Masses 1, 2, 4, 5 and 5 with charges 1, 3, 3, 1 and 2 in a 3D trap, at coupling 0.2

In the 3D continuum (ħ = 1), with no exchange symmetry imposed,
H = p₁²/2 + p₂²/4 + p₃²/8 + p₄²/10 + p₅²/10 + r₁²/2 + 3r₂²/2 + 3r₃²/2 + r₄²/2 + r₅² + 0.6/r₁₂ + 0.6/r₁₃ + 0.2/r₁₄ + 0.4/r₁₅ + 1.8/r₂₃ + 0.6/r₂₄ + 1.2/r₂₅ + 0.6/r₃₄ + 1.2/r₃₅ + 0.4/r₄₅.
Bound the lowest energy E.

Final and intermediate bounds are rounded outwards (lower ones down, upper ones up), with their coefficients rounded in the safe direction. Gaps come from the printed bounds.

1. No repulsion. Dropping the positive repulsion leaves independent oscillators, so E ≥ (3/2)(1 + √6/2 + √3/2 + √5/5 + √10/5) ≥ 6.255.

2. Tangents. By convexity in r², g/r ≥ 3g/(2d) − gr²/(2d³):
d = 1.7: 0.6/r₁₂ ≥ 0.5294 − 0.123r₁₂²/2
d = 1.7: 0.6/r₁₃ ≥ 0.5294 − 0.123r₁₃²/2
d = 2: 0.2/r₁₄ ≥ 0.15 − 0.025r₁₄²/2
d = 2: 0.4/r₁₅ ≥ 0.3 − 0.05r₁₅²/2
d = 1.4: 1.8/r₂₃ ≥ 1.9285 − 0.656r₂₃²/2
d = 1.5: 0.6/r₂₄ ≥ 0.6 − 0.178r₂₄²/2
d = 1.4: 1.2/r₂₅ ≥ 1.2857 − 0.438r₂₅²/2
d = 1.4: 0.6/r₃₄ ≥ 0.6428 − 0.219r₃₄²/2
d = 1.3: 1.2/r₃₅ ≥ 1.3846 − 0.547r₃₅²/2
d = 1.4: 0.4/r₄₅ ≥ 0.4285 − 0.146r₄₅²/2
The potential is then at least 7.7789 + Σ Kᵢⱼrᵢ·rⱼ/2, with K = [0.679, 0.123, 0.123, 0.025, 0.05; 0.123, 1.605, 0.656, 0.178, 0.438; 0.123, 0.656, 1.455, 0.219, 0.547; 0.025, 0.178, 0.219, 0.432, 0.146; 0.05, 0.438, 0.547, 0.146, 0.819].

3. A sum of squares. For symmetric B and the mass matrix M, Σ ‖(∇ⱼ + (Br)ⱼ)ψ‖²/(2mⱼ) ≥ 0 says that the kinetic energy plus r·BM⁻¹Br/2 is at least (3/2)Σ Bᵢᵢ/mᵢ. B = [0.8, 0.07, 0.08, 0.01, 0.03; 0.07, 1.73, 0.43, 0.13, 0.31; 0.08, 0.43, 2.25, 0.21, 0.51; 0.01, 0.13, 0.21, 1.38, 0.16; 0.03, 0.31, 0.51, 0.16, 1.84] leaves
K − BM⁻¹B = [0.03475, −0.00427, −0.00453, 0.00453, −0.00641; −0.00427, 0.034825, −0.000505, −0.003525, −0.005315; −0.00453, −0.000505, 0.029685, −0.002155, −0.003325; 0.00453, −0.003525, −0.002155, 0.026425, −0.004265; −0.00641, −0.005315, −0.003325, −0.004265, 0.022785],
which is diagonally dominant, hence nonnegative. Dropping it, E ≥ 7.7789 + (3/2)(0.8 + 1.73/2 + 2.25/4 + 1.38/5 + 1.84/5) ≥ 12.086.

4. A Gaussian trial state. In exp(−r·Cr/20), ⟨pᵢ²⟩ = 0.15Cᵢᵢ, and each Cartesian component has the covariance 5C⁻¹. A component of rᵢⱼ has the variance σ² = 5(C⁻¹ᵢᵢ + C⁻¹ⱼⱼ − 2C⁻¹ᵢⱼ), and ⟨1/rᵢⱼ⟩ = √(2/π)/σ. Take C = [7, 1, 1, 0, 1; 1, 16, 5, 2, 4; 1, 5, 21, 2, 5; 0, 2, 2, 12, 2; 1, 4, 5, 2, 17], whose leading minors are 7, 111, 2150, 25044, 377844, with C⁻¹ = [54888, −2496, −1572, 1062, −2304; −2496, 26768, −4940, −2912, −4356; −1572, −4940, 20504, −1834, −4560; 1062, −2912, −1834, 32726, −2688; −2304, −4356, −4560, −2688, 25044]/377844.
Kinetic energy: 0.075(7 + 16/2 + 21/4 + 12/5 + 17/5) ≤ 1.9538
Trap: (15/2)(54888 + 3·26768 + 3·20504 + 32726 + 2·25044)/377844 ≤ 5.5483
Repulsion: √(151137.6/π)·(0.6/√86648 + 0.6/√78536 + 0.2/√85490 + 0.4/√84540 + 1.8/√57152 + 0.6/√65318 + 1.2/√60524 + 0.6/√56898 + 1.2/√54668 + 0.4/√63146) ≤ 6.6313
So E ≤ 1.9538 + 5.5483 + 6.6313 ≤ 14.134.

Result: 12.086 ≤ E ≤ 14.134. The gap is 26.0% of the trial energy's rise above step 1, 7.879.

Second case. With no exchange symmetry imposed,
H = p₁²/2 + p₂²/4 + p₃²/8 + p₄²/10 + p₅²/10 + r₁²/2 + 3r₂²/2 + 3r₃²/2 + r₄²/2 + r₅² + 1.5/r₁₂ + 1.5/r₁₃ + 0.5/r₁₄ + 1/r₁₅ + 4.5/r₂₃ + 1.5/r₂₄ + 3/r₂₅ + 1.5/r₃₄ + 3/r₃₅ + 1/r₄₅.

1. No repulsion. Dropping the positive repulsion leaves independent oscillators, so E ≥ (3/2)(1 + √6/2 + √3/2 + √5/5 + √10/5) ≥ 6.25.

2. Tangents. By convexity in r², g/r ≥ 3g/(2d) − gr²/(2d³):
d = 2: 1.5/r₁₂ ≥ 1.125 − 0.188r₁₂²/2
d = 2: 1.5/r₁₃ ≥ 1.125 − 0.188r₁₃²/2
d = 2: 0.5/r₁₄ ≥ 0.375 − 0.063r₁₄²/2
d = 2: 1/r₁₅ ≥ 0.75 − 0.125r₁₅²/2
d = 1.8: 4.5/r₂₃ ≥ 3.75 − 0.772r₂₃²/2
d = 2: 1.5/r₂₄ ≥ 1.125 − 0.188r₂₄²/2
d = 1.8: 3/r₂₅ ≥ 2.5 − 0.515r₂₅²/2
d = 1.8: 1.5/r₃₄ ≥ 1.25 − 0.258r₃₄²/2
d = 1.7: 3/r₃₅ ≥ 2.647 − 0.611r₃₅²/2
d = 2: 1/r₄₅ ≥ 0.75 − 0.125r₄₅²/2
The potential is then at least 15.397 + Σ Kᵢⱼrᵢ·rⱼ/2, with K = [0.436, 0.188, 0.188, 0.063, 0.125; 0.188, 1.337, 0.772, 0.188, 0.515; 0.188, 0.772, 1.171, 0.258, 0.611; 0.063, 0.188, 0.258, 0.366, 0.125; 0.125, 0.515, 0.611, 0.125, 0.624].

3. A sum of squares. B = [0.64, 0.11, 0.13, 0.05, 0.09; 0.11, 1.54, 0.56, 0.13, 0.39; 0.13, 0.56, 1.88, 0.28, 0.64; 0.05, 0.13, 0.28, 1.26, 0.09; 0.09, 0.39, 0.64, 0.09, 1.45] leaves
K − BM⁻¹B = [0.014005, 0.00638, −0.00142, 0.00053, −0.00185; 0.00638, 0.0269, 0.0061, 0.00342, −0.00024; −0.00142, 0.0061, 0.0161, 0.00142, −0.00134; 0.00053, 0.00342, 0.00142, 0.01631, 0.00157; −0.00185, −0.00024, −0.00134, 0.00157, 0.01533],
which is diagonally dominant, hence nonnegative. Dropping it, E ≥ 15.397 + (3/2)(0.64 + 1.54/2 + 1.88/4 + 1.26/5 + 1.45/5) = 19.03.

4. A Gaussian trial state. Take C = [6, 2, 2, −1, 0; 2, 13, 7, 2, 5; 2, 7, 16, 3, 6; −1, 2, 3, 9, 3; 0, 5, 6, 3, 12], whose leading minors are 6, 74, 894, 7165, 62596, with C⁻¹ = [11784, −1692, −1440, 1844, 964; −1692, 6936, −2088, −456, −1732; −1440, −2088, 5881, −1054, −1807; 1844, −456, −1054, 8044, −1294; 964, −1732, −1807, −1294, 7165]/62596.
Kinetic energy: 0.075(6 + 13/2 + 16/4 + 9/5 + 12/5) ≤ 1.553
Trap: (15/2)(11784 + 3·6936 + 3·5881 + 8044 + 2·7165)/62596 ≤ 8.700
Repulsion: √(25038.4/π)·(1.5/√22104 + 1.5/√20545 + 0.5/√16140 + 1/√17021 + 4.5/√16993 + 1.5/√15892 + 3/√17565 + 1.5/√16033 + 3/√16660 + 1/√17797) ≤ 12.838
So E ≤ 1.553 + 8.700 + 12.838 ≤ 23.10.

Result: 19.03 ≤ E ≤ 23.10. The gap is 24.2% of the trial energy's rise above step 1, 16.85.

Third case. With no exchange symmetry imposed,
H = p₁²/2 + p₂²/4 + p₃²/8 + p₄²/10 + p₅²/10 + r₁²/2 + 3r₂²/2 + 3r₃²/2 + r₄²/2 + r₅² + 3/r₁₂ + 3/r₁₃ + 1/r₁₄ + 2/r₁₅ + 9/r₂₃ + 3/r₂₄ + 6/r₂₅ + 3/r₃₄ + 6/r₃₅ + 2/r₄₅.

1. No repulsion. As in the last case.

2. Tangents. By convexity in r², g/r ≥ 3g/(2d) − gr²/(2d³):
d = 2.3: 3/r₁₂ ≥ 1.956 − 0.247r₁₂²/2
d = 2.3: 3/r₁₃ ≥ 1.956 − 0.247r₁₃²/2
d = 2.4: 1/r₁₄ ≥ 0.625 − 0.073r₁₄²/2
d = 2.3: 2/r₁₅ ≥ 1.304 − 0.165r₁₅²/2
d = 2.2: 9/r₂₃ ≥ 6.136 − 0.846r₂₃²/2
d = 2.2: 3/r₂₄ ≥ 2.045 − 0.282r₂₄²/2
d = 2.2: 6/r₂₅ ≥ 4.090 − 0.564r₂₅²/2
d = 2.2: 3/r₃₄ ≥ 2.045 − 0.282r₃₄²/2
d = 2.2: 6/r₃₅ ≥ 4.090 − 0.564r₃₅²/2
d = 2.2: 2/r₄₅ ≥ 1.363 − 0.188r₄₅²/2
The potential is then at least 25.61 + Σ Kᵢⱼrᵢ·rⱼ/2, with K = [0.268, 0.247, 0.247, 0.073, 0.165; 0.247, 1.061, 0.846, 0.282, 0.564; 0.247, 0.846, 1.061, 0.282, 0.564; 0.073, 0.282, 0.282, 0.175, 0.188; 0.165, 0.564, 0.564, 0.188, 0.519].

3. A sum of squares. B = [0.48, 0.18, 0.19, 0.05, 0.13; 0.18, 1.29, 0.7, 0.26, 0.49; 0.19, 0.7, 1.66, 0.29, 0.54; 0.05, 0.26, 0.29, 0.7, 0.21; 0.13, 0.49, 0.54, 0.21, 1.2] leaves
K − BM⁻¹B = [0.008495, −0.00409, −0.00299, −0.000635, −0.00045; −0.00409, 0.01251, 0.0018, −0.00243, 0.00153; −0.00299, 0.0018, 0.01586, −0.00213, 0.00192; −0.000635, −0.00243, −0.00213, 0.010855, −0.00115; −0.00045, 0.00153, 0.00192, −0.00115, 0.01233],
which is diagonally dominant, hence nonnegative. Dropping it, E ≥ 25.61 + (3/2)(0.48 + 1.29/2 + 1.66/4 + 0.7/5 + 1.2/5) = 28.49.

4. A Gaussian trial state. Take C = [6, 1, 2, 0, 1; 1, 13, 8, 4, 5; 2, 8, 14, 2, 7; 0, 4, 2, 7, 1; 1, 5, 7, 1, 10], whose leading minors are 6, 77, 674, 3866, 24593, with C⁻¹ = [4313, 13, −648, 178, −2; 13, 3484, −1513, −1482, −536; −648, −1513, 3530, 93, −1659; 178, −1482, 93, 4301, 228; −2, −536, −1659, 228, 3866]/24593.
Kinetic energy: 0.075(6 + 13/2 + 14/4 + 7/5 + 10/5) = 1.455
Trap: (15/2)(4313 + 3·3484 + 3·3530 + 4301 + 2·3866)/24593 ≤ 11.403
Repulsion: √(9837.2/π)·(3/√7771 + 3/√9139 + 1/√8258 + 2/√8183 + 9/√10040 + 3/√10749 + 6/√8422 + 3/√7645 + 6/√10714 + 2/√7711) ≤ 22.256
So E ≤ 1.455 + 11.403 + 22.256 ≤ 35.12.

Result: 28.49 ≤ E ≤ 35.12. The gap is 23.0% of the trial energy's rise above step 1, 28.87.